Bound states of a network with three attractive vertices and four leads

The wires are AB, DE, EG, HI of length 1; AH, AI, BG, CD, FH of length 2; BC, CF of length 3. Half-infinite leads start at C, D (two of them) and E. A continuous ψ has the energy ∫ψ′² + Σαψ(vertex)², with α = −1/2 at F, G and I; α = 0 at A, C, E and H; α = 2 at B and D. Count the levels λ = −κ² below the continuum, and bound them.

Bounds on λ and κ are rounded outwards (lower ones down, upper ones up), and for the supersolution κ coth κℓ is rounded down and κ/sinh κℓ up. Percentages and factors come from the printed bounds, and are rounded up.

For given vertex values, named after the vertices, the least energy is approached with ψ linear on the wires and nearly constant on the leads:

2A² + 23B²/6 + 7C²/6 + 7D²/2 + 2E² + F²/3 + G² + 2H² + I² − 2AB − AH − AI − 2BC/3 − BG − CD − 2CF/3 − 2DE − 2EG − FH − 2HI
= (7/2)(D − C/7 − 2E/7)² + (12/7)(E − C/12 − 7G/12)² + (1/3)(F − C − 3H/2)² + (5/12)(G − 6B/5 − C/5)² + (97/30)(B − 30A/97 − 13C/97)² + (131/194)(C − 26A/131 − 97H/131)² + (218/131)(A − 157H/436 − 131I/436)² + (579/872)(H − 343I/193)² − (963/772)I².

With one negative square, there is exactly one negative level.

Cutting every wire at its midpoint lowers all levels, and forcing ψ = 0 at a vertex's neighbours raises the lowest. Either way, each attractive vertex is left at the centre of a star, whose κ solves one equation.

vertex | cut star | pinned star
F | κ[tanh(κ) + tanh(3κ/2)] = 1/2, κ ≤ 0.475 | unbound: Σ1/ℓ = 5/6 ≥ 1/2
G, I | κ[tanh(κ/2) + tanh(κ)] = 1/2, κ ≤ 0.602 | unbound: Σ1/ℓ = 3/2 ≥ 1/2

So λ₁ ≥ −0.363. No pinned star binds, though the network does.

For given vertex values, the least energy plus κ²∫ψ² is a quadratic form. Its matrix Q has the diagonal α + κ×(leads) + Σκ coth κℓ and the off-diagonals −κ/sinh κℓ. At κ = 0.26, (κ coth κℓ, κ/sinh κℓ) is (1.022, 0.989) for ℓ = 1; (0.544, 0.479) for ℓ = 2; (0.398, 0.302) for ℓ = 3. Rounded down and applied to (47, 16, 24, 6, 10, 100, 17, 77, 93), Q gives

A: 2.110×47 − 0.989×16 − 0.479×(77 + 93) = 1.916
B: 3.964×16 − 0.989×47 − 0.302×24 − 0.479×17 = 1.55
C: 1.600×24 − 0.302×(16 + 100) − 0.479×6 = 0.494
D: 4.086×6 − 0.479×24 − 0.989×10 = 3.13
E: 2.304×10 − 0.989×(6 + 17) = 0.293
F: 0.442×100 − 0.302×24 − 0.479×77 = 0.069
G: 1.066×17 − 0.479×16 − 0.989×10 = 0.568
H: 2.110×77 − 0.479×(47 + 100) − 0.989×93 = 0.08
I: 1.066×93 − 0.479×47 − 0.989×77 = 0.472

Such a positive vector with no negative row (a supersolution) makes Q positive semidefinite, so λ₁ ≥ −0.0676. In general Q has one negative pivot for each level below −κ². Take the pivots from A to I.

At κ = 0.252 they are 2.10, 3.49, 1.56, 3.92, 2.04, 0.374, 0.513, 1.35, 0.0032, and at 0.251 the negative one is I's −5.3×10⁻⁵, so −0.06351 ≤ λ₁ ≤ −0.06300.

Against that upper bound, κ² of the deepest cut star overstates the binding energy by at most a factor of 5.8, and the supersolution, with κ set just above the numerical ground state's, overstates it by at most 7.4%.

With R the inverse of the zero-energy form's matrix, changing one α by −1/Rᵥᵥ makes that form singular, and a level passes through zero.

vertex | α | Rᵥᵥ | the count becomes
A | 0 | 28/321 | 2 for α < −321/28 ≈ −11.5
B | 2 | 272/963 | 2 for α < −419/272 ≈ −1.54
C | 0 | 662/963 | 2 for α < −963/662 ≈ −1.45
D | 2 | 416/963 | 2 for α < −131/416 ≈ −0.315
E | 0 | 165/107 | 2 for α < −107/165 ≈ −0.648
F | −1/2 | −1.375 | 0 for α ≥ about 0.227
G | −1/2 | 2.793 | 2 for α < about −0.858
H | 0 | −988/963 | 0 for α ≥ 963/988 ≈ 0.975
I | −1/2 | −772/963 | 0 for α ≥ 577/772 ≈ 0.747